From D towards DQG, one inequality at a time: triplet PH, (6e, 5o)

The bond length is set to 1.44 Å. H is the Coulomb Hamiltonian of 6 electrons in the 5 natural orbitals of a ³A₂ CASSCF/cc-pVDZ solution, with 5 inner orbitals (3 a₁, 1 b₁, 1 b₂) kept full. This finite model is defined by its integrals in double precision, and its lower bounds say nothing about the continuum.

Orbitals (C2v labels; main atomic weights):
1 (a₁): P 3sσ
2 (a₁): σ; P 3p 54%, H 1s 45%
3 (b₁), 4 (b₂): P 3pπ
5 (a₁): σ*; H 1s 44%, P 3p 43%

The determinant Φ with occupations |22110⟩ and unpaired spins up lies at −341.2793 hartree. E is H's lowest triplet eigenvalue, in millihartree (mEh) from there, and −E will be called the correlation energy. Starting from the D lower bound, how much does each short violated inequality of type Q or G buy?

Energy bounds are rounded outwards (lower ones down, upper ones up). The gaps and percentages that follow come from the printed numbers, and are rounded up where marked ≤.

⟨H⟩ is linear in the one- and two-electron density matrices (the moments), so its minimum under conditions that every state obeys is a lower bound, here certified in interval arithmetic. The minimizing moments are called the optimum. With annihilators a, occupations n = a†a and their total N, ⟨B†B⟩ ≥ 0 for any linear combination B of monomials aa (D), a†a† (Q) or a†a (G). With S_z = S = 1, the sum rules are ⟨X(N↑ − 4)⟩ = ⟨X(N↓ − 2)⟩ = ⟨XS₊⟩ = 0 for X = 1 or a†a.

Full CI (12 ³A₂ functions) gives a state Ψ with the leading weights |22110⟩ 0.979, |20112⟩ 0.012, |12111⟩ 0.0058, |21111⟩ 0.0012, |02112⟩ 0.00093 and occupations 1.992, 1.974, 1.000, 1.000, 0.034. Ψ proves E ≤ −21.1456 and is numerically exact, so a lower bound's gap to that is its own slack. D gives E ≥ −1786.6, a gap of 8349% of the correlation energy, and DQG gives E ≥ −21.1457 (≤ 0.00048%, in 0.1 s). Each step below finds a few monomials that expose a violation in the last optimum, imposes the condition on all their combinations (a small block of its matrix), and minimizes again. Progress is given as a share of the way from D to DQG. Moments are uncertified, and those of the D optimum include the occupations 2.808, 2.960, 0.013, 0.013, 0.206.

Step 1. The optimum violates G on orbitals 1 [P 3sσ] and 2 [σ]. For B = a†₂↑a₁↑, B†B = n₁↑(1−n₂↑) = n₁↑ − n₁↑n₂↑ has the mean 0.013 in Ψ, but −3.683 in that optimum. Then E ≥ −1250.5, up by 536.1, and 30% of the way.

Step 2. The optimum violates G on orbitals 1 [P 3sσ] and 3 [P 3pπ]. For B = a†₁↑a₃↑, B†B = (1−n₁↑)n₃↑ = n₃↑ − n₁↑n₃↑ has the mean 0.002 in Ψ, but −1.129 in that optimum. Then E ≥ −1225.2, up by 25.3, and 32% of the way.

Step 3. The optimum violates G on orbitals 1 [P 3sσ] and 4 [P 3pπ]. For B = a†₁↑a₄↑, B†B = (1−n₁↑)n₄↑ = n₄↑ − n₁↑n₄↑ has the mean 0.002 in Ψ, but −1.994 in that optimum. Then E ≥ −1056.4, up by 168.8, and 41% of the way.

Step 4. The optimum violates Q on orbitals 1 [P 3sσ] and 2 [σ]. Take B₁ = a†₁↓a†₂↑ and B₂ = a†₂↑a†₂↓.
rounded mean of | Ψ | after step 3
B₁†B₁ = (1−n₁↓)(1−n₂↑) = 1 − n₁↓ − n₂↑ + n₁↓n₂↑ | 0.000 | 0.270
B₂†B₂ = (1−n₂↑)(1−n₂↓) = 1 − n₂↑ − n₂↓ + n₂↑n₂↓ | 0.012 | −0.181
B₁†B₂ = (1 − n₂↑)a†₂↓a₁↓ | 0.001 | 1.231
The last column's −0.181 for B₂ is already impossible, and the cross term makes it worse. For B = B₁ − B₂, ⟨B†B⟩ = 0.270 − 0.181 − 2×1.231 = −2.373, against 0.010 in Ψ. Then E ≥ −845.9, up by 210.5, and 53% of the way.

Step 5. The optimum violates G on orbitals 1 [P 3sσ] and 5 [σ*]. For B = a†₁↑a₅↑, B†B = (1−n₁↑)n₅↑ = n₅↑ − n₁↑n₅↑ has the mean 0.002 in Ψ, but −1.093 in that optimum. Then E ≥ −748.7, up by 97.2, and 59% of the way.

Step 6. The optimum violates G on orbitals 1 [P 3sσ] and 2 [σ]. Take B₁ = a†₁↓a₂↓ and B₂ = a†₂↑a₁↑.
rounded mean of | Ψ | after step 5
B₁†B₁ = (1−n₁↓)n₂↓ = n₂↓ − n₁↓n₂↓ | 0.005 | 0.012
B₂†B₂ = n₁↑(1−n₂↑) = n₁↑ − n₁↑n₂↑ | 0.013 | 0.000
B₁†B₂ = a†₂↓a₁↓a†₂↑a₁↑ = a†₂↑a†₂↓a₁↓a₁↑ | 0.003 | −1.004
In the last column B₂ has a mean square of about zero, which by Cauchy–Schwarz leaves no room for such a cross term. For B = B₁ + B₂, ⟨B†B⟩ = 0.012 + 0.000 − 2×1.004 = −1.996, against 0.024 in Ψ. Then E ≥ −717.3, up by 31.4, and 61% of the way.

Step 7. The optimum violates G on orbitals 1 [P 3sσ], 2 [σ] and 3 [P 3pπ]. Take B₁ = a†₁↑a₃↑ and B₂ = a†₂↑a₃↑.
rounded mean of | Ψ | after step 6
B₁†B₁ = (1−n₁↑)n₃↑ = n₃↑ − n₁↑n₃↑ | 0.002 | 0.000
B₂†B₂ = (1−n₂↑)n₃↑ = n₃↑ − n₂↑n₃↑ | 0.013 | −0.232
B₁†B₂ = −n₃↑a†₂↑a₁↑ | −0.001 | −0.936
The last column's −0.232 for B₂ is already impossible, and the cross term makes it worse. For B = B₁ + B₂, ⟨B†B⟩ = 0.000 − 0.232 − 2×0.936 = −2.104, against 0.013 in Ψ. Then E ≥ −709.9, up by 7.4, and 61% of the way.

Step 8. The optimum violates G on orbitals 1 [P 3sσ] and 4 [P 3pπ]. Take B₁ = a†₁↓a₄↓ and B₂ = a†₄↑a₁↑.
rounded mean of | Ψ | after step 7
B₁†B₁ = (1−n₁↓)n₄↓ = n₄↓ − n₁↓n₄↓ | 0.001 | 0.028
B₂†B₂ = n₁↑(1−n₄↑) = n₁↑ − n₁↑n₄↑ | 0.002 | −0.248
B₁†B₂ = a†₄↓a₁↓a†₄↑a₁↑ = a†₄↑a†₄↓a₁↓a₁↑ | 0.000 | −1.044
The last column's −0.248 for B₂ is already impossible, and the cross term makes it worse. For B = B₁ + B₂, ⟨B†B⟩ = 0.028 − 0.248 − 2×1.044 = −2.308, against 0.003 in Ψ. Then E ≥ −636.3, up by 73.6, and 65% of the way.

Step 9. The optimum violates G on orbitals 1 [P 3sσ], 2 [σ] and 5 [σ*]. Take B₁ = a†₂↑a₁↑ and B₂ = a†₂↑a₅↑.
rounded mean of | Ψ | after step 8
B₁†B₁ = n₁↑(1−n₂↑) = n₁↑ − n₁↑n₂↑ | 0.013 | 0.001
B₂†B₂ = (1−n₂↑)n₅↑ = n₅↑ − n₂↑n₅↑ | 0.013 | −0.171
B₁†B₂ = (1 − n₂↑)a†₁↑a₅↑ | 0.000 | −0.727
The last column's −0.171 for B₂ is already impossible, and the cross term makes it worse. For B = B₁ + B₂, ⟨B†B⟩ = 0.001 − 0.171 − 2×0.727 = −1.624, against 0.026 in Ψ. Then E ≥ −570.4, up by 65.9, and 69% of the way.

Step 10. The optimum violates G on orbitals 1 [P 3sσ] and 3 [P 3pπ]. Take B₁ = a†₃↑a₁↑ and B₂ = a†₁↓a₃↓.
rounded mean of | Ψ | after step 9
B₁†B₁ = n₁↑(1−n₃↑) = n₁↑ − n₁↑n₃↑ | 0.002 | 0.152
B₂†B₂ = (1−n₁↓)n₃↓ = n₃↓ − n₁↓n₃↓ | 0.001 | 0.034
B₁†B₂ = a†₁↑a₃↑a†₁↓a₃↓ = a†₁↑a†₁↓a₃↓a₃↑ | 0.000 | −1.078
In the last column the cross term's size exceeds the Cauchy–Schwarz limit √(0.152×0.034) = 0.072. For B = B₁ + B₂, ⟨B†B⟩ = 0.152 + 0.034 − 2×1.078 = −1.970, against 0.003 in Ψ. Then E ≥ −486.3, up by 84.1, and 74% of the way.

Some later steps, taken in the same way:
step | type | the block's lowest eigenvalue | E ≥ | of the way | gap over −E
15 | Q | −0.65 | −328.5 | 83% | 1454%
20 | G | −0.33 | −218.0 | 89% | 931%
30 | G | −0.25 | −173.3 | 91% | 720%
40 | Q | −0.28 | −136.4 | 93% | 545%

At step 10, withdrawing the block of step 1, 2, 3, 4, 5, 6, 7, 8, 9 or 10 would cost under 0.1, under 0.1, 118.8, 246.6, 225.3, 33.0, 3.7, 125.7, 98.0 or 84.1 mEh. After step 40, the whole matrices still have an eigenvalue of −0.32 in Q and −0.51 in G.